Stability against breakup of charges (+4, +3, −3, −3) of masses (1, 1, 1, 1) in a plane

Four point charges move in a continuous plane, with H = Σ pᵢ²/2mᵢ + Σᵢ<ⱼ qᵢqⱼ/rᵢⱼ and ħ = 1. Particles 1 to 4 have charges +4, +3, −3, −3 and masses 1, 1, 1, 1. E is the bottom of the spectrum, at zero total momentum, with identical particles symmetric in space. Labels such as 13 name groups of particles. Is there a bound state, and by how much?

All bounds are rounded outwards (lower ones down, upper ones up), with T and the required −V rounded up. Percentages come from the printed numbers and, except the first trial function's, are rounded down.

By the HVZ theorem the continuum starts at the lowest breakup into two fragments. A trial energy proves binding only against lower bounds on those. A fragment with no attraction counts as 0, and a pair with attraction −g/r and ν = 1/mᵢ + 1/mⱼ has −2g²/ν. Triples are bounded below by a verified local energy (Barta) or by their pairs. Upper bounds come from Gaussians or from their own breakups. Rounded outwards:
13, 14: g = 12, ν = 2, energy −144
23, 24: g = 9, ν = 2, energy −81
123, 124: [−144.395, −144.000], not shown to be below its pair 13
134: [−187.258, −185.998], at least 29% below its pair 13
234: [−91.580, −90.848], at least 12% below its pair 23

The breakups, up to symmetry, are:
fragments | their charges | energy
13 + 24 | +1, 0 | −225
134 + 2 | −2, +3 | [−187.258, −185.998]
123 + 4 | +4, −3 | [−144.395, −144.000]
234 + 1 | −3, +4 | [−91.580, −90.848]
12 + 34 | +7, −6 | 0
The lowest is 13 + 24.

A first trial function is exp(−Σ aᵢⱼrᵢⱼ²), with a₁₃ = a₁₄ = 29, a₂₃ = a₂₄ = 9.6 and the rest zero. Its kinetic energy is Σaν ≈ (2 × 29 × 2 + 2 × 9.6 × 2) ≈ 154.4. Each ⟨1/r⟩ is √(2π/Ω), where Ω is the pair's resistance in a network of conductances aᵢⱼ: Ω₁₂ = 0.06932, Ω₁₃ = Ω₁₄ = 0.03019, Ω₂₃ = Ω₂₄ = 0.06504, Ω₃₄ = 0.05181. The potential energy is 12 × 9.521 − 24 × 14.43 − 18 × 9.829 + 9 × 11.01 ≈ −309.9. The total, about −155.5, is 31% short of −225.000.

Sums of such Gaussians, symmetrized and with every aᵢⱼ locally optimized as a random search adds terms, under a growing cap on their widths, give in ball arithmetic the upper bounds U. Margins are relative, and rounded down.
Gaussians | U | margin below −225.000 | seconds
1 | −184.2 | −18.2% | 0.03
3 | −225.3 | 0.133% | 0.09
8 | −243.1 | 8.04% | 0.3
20 | −248.220 | 10.3% | 1.0
60 | −249.313 | 10.8% | 2.9
200 | −249.401 | 10.8% | 12

U first passes −225.000 with three Gaussians. The system is bound, by at least 24.4. A separate splitting of H into triples gives E ≥ −290.65, so the binding energy is at most 65.7.

In the last trial state (⟨1/r⟩ is rounded so as to raise the energy, and ⟨r⟩ is uncertified):
pairs | qᵢqⱼ | ⟨1/r⟩ | ⟨r⟩ | ⟨r⟩ of the pair alone
12 | +12 | 8.5107 | 0.178 | –
13, 14 | −12 | 18.476 | 0.118 | 0.0833
23, 24 | −9 | 13.651 | 0.147 | 0.111
34 | +9 | 9.8038 | 0.162 | –
Its potential energy is thus V ≤ −498.77, and its kinetic energy is found to be T ≤ 83.240/m₁ + 40.682/m₂ + 62.741/m₃ + 62.741/m₄. For other masses the same state, best dilated, gives E ≤ −V²/(4T). That proves binding if it's below each breakup whose fragments don't have opposite charges, since a 1/r tail binds any that do. For example:
change | T | E ≤ | those breakups ≥ | verdict
m₁ × 0.8 | 270.22 | −230.15 | −209.00 (13 + 24) | bound
m₁ × 1.25 | 232.76 | −267.19 | −241.00 (13 + 24) | bound
m₂ × 0.8 | 259.58 | −239.59 | −216.00 (13 + 24) | bound
m₂ × 1.25 | 241.27 | −257.77 | −234.00 (13 + 24) | bound
m₃ × 0.8 | 265.09 | −234.61 | −216.00 (14 + 23) | bound
m₃ × 1.25 | 236.86 | −262.57 | −241.00 (13 + 24) | bound
m₃ and m₄ × 0.8 | 280.78 | −221.50 | −200.00 (13 + 24) | bound
m₃ and m₄ × 1.25 | 224.31 | −277.26 | −250.00 (13 + 24) | bound
At the original masses it's enough that −V ≥ 473.79 > √(4 × 249.41 × 225.000). The repulsions add up to at most 190.4 and can only raise thresholds, so they could all be 13% stronger.